The transverse-field Ising model on a pair of 5-rings joined through a linking site, at Γ = 1.5

With Pauli matrices on 11 sites, H = C − Γ Σ Xᵢ and C = Σ J ZᵢZⱼ over 12 bonds:
J = −1 on 1–2, 1–5, 1–11, 2–3, 3–4, 4–5, 6–7, 6–10, 6–11, 7–8, 8–9, 9–10
Bound the lowest energy E₀.

Bounds are rounded outwards (lower ones down, upper ones up), and the values g(b) are rounded down before they are summed. Errors come from the printed bounds.

C is least, −12, in 2 configurations, such as all up. So −12 − 11×1.5 = −28.5 ≤ E₀ ≤ −16.5, the energy with every X = 1. Give each site half of its bonds' energy, of size at most ½Σ|J|. Xᵢ anticommutes with that, so E₀ ≥ −9×√(1.5² + 1²) − 2×√(1.5² + 1.5²) ≥ −20.468.

No off-diagonal element is positive, so E₀ ≥ min Hψ/ψ over configurations, for any ψ > 0 (Barta). Take ψ = r^(C/2) with r = 0.724. If flipping site i raises C by 2bᵢ, then Hψ/ψ = Σ g(bᵢ) with g(b) = −b/2 − 1.5×0.724ᵇ, which is at least −2.07 at b = 3, −1.787 at 2, −1.586 at 1, −1.5 at 0, −1.572 at −1, −1.862 at −2, −2.453 at −3. The worst configuration at each value of C:
C | configurations | down spins of the worst | Hψ/ψ
−12 | 2 | {} | 2g(3) + 9g(2) ≥ −20.223
−10 | 4 | {1…5} | g(3) + 8g(2) + g(1) + g(0) ≥ −19.452
−8 | 42 | {3} | 2g(3) + 6g(2) + 2g(0) + g(−2) ≥ −19.724
−6 | 80 | {1} | g(3) + 6g(2) + 3g(0) + g(−3) ≥ −19.745
−4 | 260 | {2,4} | g(3) + 5g(2) + g(1) + g(0) + 3g(−2) ≥ −19.677
−2 | 440 | {1,3} | g(3) + 4g(2) + 3g(0) + 2g(−2) + g(−3) ≥ −19.895
0 | 420 | {1,6} | 4g(2) + 4g(0) + g(−2) + 2g(−3) ≥ −19.916
2 | 400 | {1,3,8} | g(3) + g(2) + 5g(0) + 3g(−2) + g(−3) ≥ −19.396
4 | 250 | {1,3,6} | 2g(2) + 4g(0) + 3g(−2) + 2g(−3) ≥ −20.066
6 | 100 | {2,4,6,8} | g(1) + 4g(0) + 5g(−2) + g(−3) ≥ −19.349
8 | 50 | {1,3,6,8} | 4g(0) + 5g(−2) + 2g(−3) ≥ −20.216
So Barta's bound is E₀ ≥ −20.223.

The eigenvector certifies −18.69829 ≤ E₀ ≤ −18.69828. It has mean X ≈ 0.84, and weight ≈ 0.074 on the 2 minima of C. Optimized Barta and Rayleigh bounds, with sizes counted after symmetry, and errors from that upper end relative to the 2.19828 that it gains below −16.5:
  log ψ ∝ C (1 parameter): −20.215 (69%) and −18.575 (5.6%)
  a weight per bond (4 parameters): −20.059 (62%) and −18.575 (5.6%)
  + ZᵢZⱼ at distance 2 (9 parameters): −19.069 (17%) and −18.685 (0.60%)
  + all ZᵢZⱼ (15 parameters): −18.943 (11%) and −18.6952 (0.14%)
  + any function of each bᵢ (16 parameters): −18.878 (8.2%) and −18.6961 (0.099%)
Minimizing ⟨H⟩ subject only to ⟨O†O⟩ ≥ 0 needs no enumeration. It gives −18.918 (10%; 49 moments) with O spanned by 1 and single Paulis, −18.918 (10%; 88 moments) with bond ZZ too and −18.718 (0.90%; 429 moments, 0.3 s) with all bond strings.

The two simple lower bounds at other fields, each retuned:
Γ | anticommutation ≥ | r | Barta ≥ | E₀ ≤
0.25 | −12.32 | 0.38 | −12.36 | −12.16
1 | −16.34 | 0.636 | −16.16 | −14.75
3 | −35.17 | 0.8454 | −34.93 | −34.01
10 | −110.68 | 0.9509 | −110.58 | −110.30